Closed walks for free fermions on an infinite chain

Each site has one fermion mode, and the number of particles is free. H is the sum of h over all shifts of the site numbers. Enclose the ground-state energy per site, e₀, for
  (a) h = (−c₁†c₂ + h.c.) + c₁†c₁
  (b) h = (−c₁†c₂ + h.c.)
  (c) h = (−c₁†c₂ + h.c.) + 2c₁†c₁

Bounds, including intermediate ones, are rounded outwards (lower ones down, upper ones up). Percentages come from the rounded numbers as printed.

(a) Let T be the one-particle matrix, with traces per cell. Filling its negative levels gives e₀ = (tr T − S)/2, with S = tr |T|. S is bounded through the traces of powers of T, which are sums over closed walks. Here tr T = 1. Applied to each site's unit vector, T, T² and T³ give the nonzero amplitudes (with × marking repeats)
  site 1: {−1 ×2, 1}, {−2 ×2, 1 ×2, 3}, {−6 ×2, −1 ×2, 3 ×2, 7}
Their squared norms add up to tr T² = 3, tr T⁴ = 19 and tr T⁶ = 141. By Hölder's inequality, √((tr T²)³/tr T⁴) ≤ S ≤ √(n tr T²) for n sites. That is √(3³/19) ≤ S ≤ √(1·3), or 1.1920 ≤ S ≤ 1.7321.

By the rows' sums of absolute values, every level has a size x between 0 and 3. Sum over the levels a polynomial that is nonnegative there, and whose only odd power is x:
  (x − 1)²(3 − x)(x + 5) = −x⁴ + 18x² − 32x + 15, so S ≤ (−19 + 18·3 + 15)/32 = 25/16 = 1.5625
  (x² − 4x + 3)²(x² + 8x + 19) = x⁶ − 23x⁴ + 235x² − 384x + 171, so S ≤ (141 − 23·19 + 235·3 + 171)/384 = 145/96 ≤ 1.5105
  x(x − 2)²(3 − x)(7x² + 49x + 100) = −7x⁶ + 131x⁴ − 1012x² + 1200x, so S ≥ (7·141 − 131·19 + 1012·3)/1200 = 767/600 ≥ 1.2783
Finally, e₀ = (1 − S)/2.

Hence −0.2553 ≤ e₀ ≤ −0.1391, a gap of 18% of the upper bound's depth below the spectrum's mean (at 1/2). A grid of wavevectors gives −0.218 (uncertified).

(b) Here tr T = 0. Applied to each site's unit vector, T, T² and T³ give the nonzero amplitudes
  site 1: {−1 ×2}, {1 ×2, 2}, {−3 ×2, −1 ×2}
So tr T² = 2, tr T⁴ = 6 and tr T⁶ = 20. By Hölder's inequality, √(2³/6) ≤ S ≤ √(1·2), or 1.1547 ≤ S ≤ 1.4143.

Now x ≤ 2:
  (x − 1)²(2 − x)(x + 4) = −x⁴ + 11x² − 18x + 8, so S ≤ (−6 + 11·2 + 8)/18 = 4/3 ≤ 1.3334
  (x² − 3x + 2)²(x² + 6x + 11) = x⁶ − 12x⁴ + 75x² − 108x + 44, so S ≤ (20 − 12·6 + 75·2 + 44)/108 = 71/54 ≤ 1.3149
  x(2x − 3)²(2 − x)(20x² + 100x + 147) = −80x⁶ + 752x⁴ − 3051x² + 2646x, so S ≥ (80·20 − 752·6 + 3051·2)/2646 = 1595/1323 ≥ 1.2055
Finally, e₀ = −S/2.

Hence −0.6575 ≤ e₀ ≤ −0.6027, a gap of 9.1% of the upper bound's depth below the spectrum's mean (at 0). A grid of wavevectors gives −0.637.

(c) Here tr T = 2. Applied to each site's unit vector, T, T² and T³ give the nonzero amplitudes
  site 1: {−1 ×2, 2}, {−4 ×2, 1 ×2, 6}, {−15 ×2, −1 ×2, 6 ×2, 20}
So tr T² = 6, tr T⁴ = 70 and tr T⁶ = 924. By Hölder's inequality, √(6³/70) ≤ S ≤ √(1·6), or 1.7566 ≤ S ≤ 2.4495.

Now x ≤ 4:
  (2x − 3)²(4 − x)(x + 7) = −4x⁴ + 139x² − 363x + 252, so S ≤ (−4·70 + 139·6 + 252)/363 = 806/363 ≤ 2.2204
  (x² − 5x + 5)²(x² + 10x + 30) = x⁶ − 35x⁴ + 575x² − 1250x + 750, so S ≤ (924 − 35·70 + 575·6 + 750)/1250 = 2.1392
  x(x − 3)²(4 − x)(5x² + 50x + 147) = −5x⁶ + 188x⁴ − 3051x² + 5292x, so S ≥ (5·924 − 188·70 + 3051·6)/5292 = 4883/2646 ≥ 1.8454
Finally, e₀ = (2 − S)/2.

Hence −0.0696 ≤ e₀ ≤ 0.0773, a gap of 16% of the upper bound's depth below the spectrum's mean (at 1). A grid of wavevectors gives 0.000.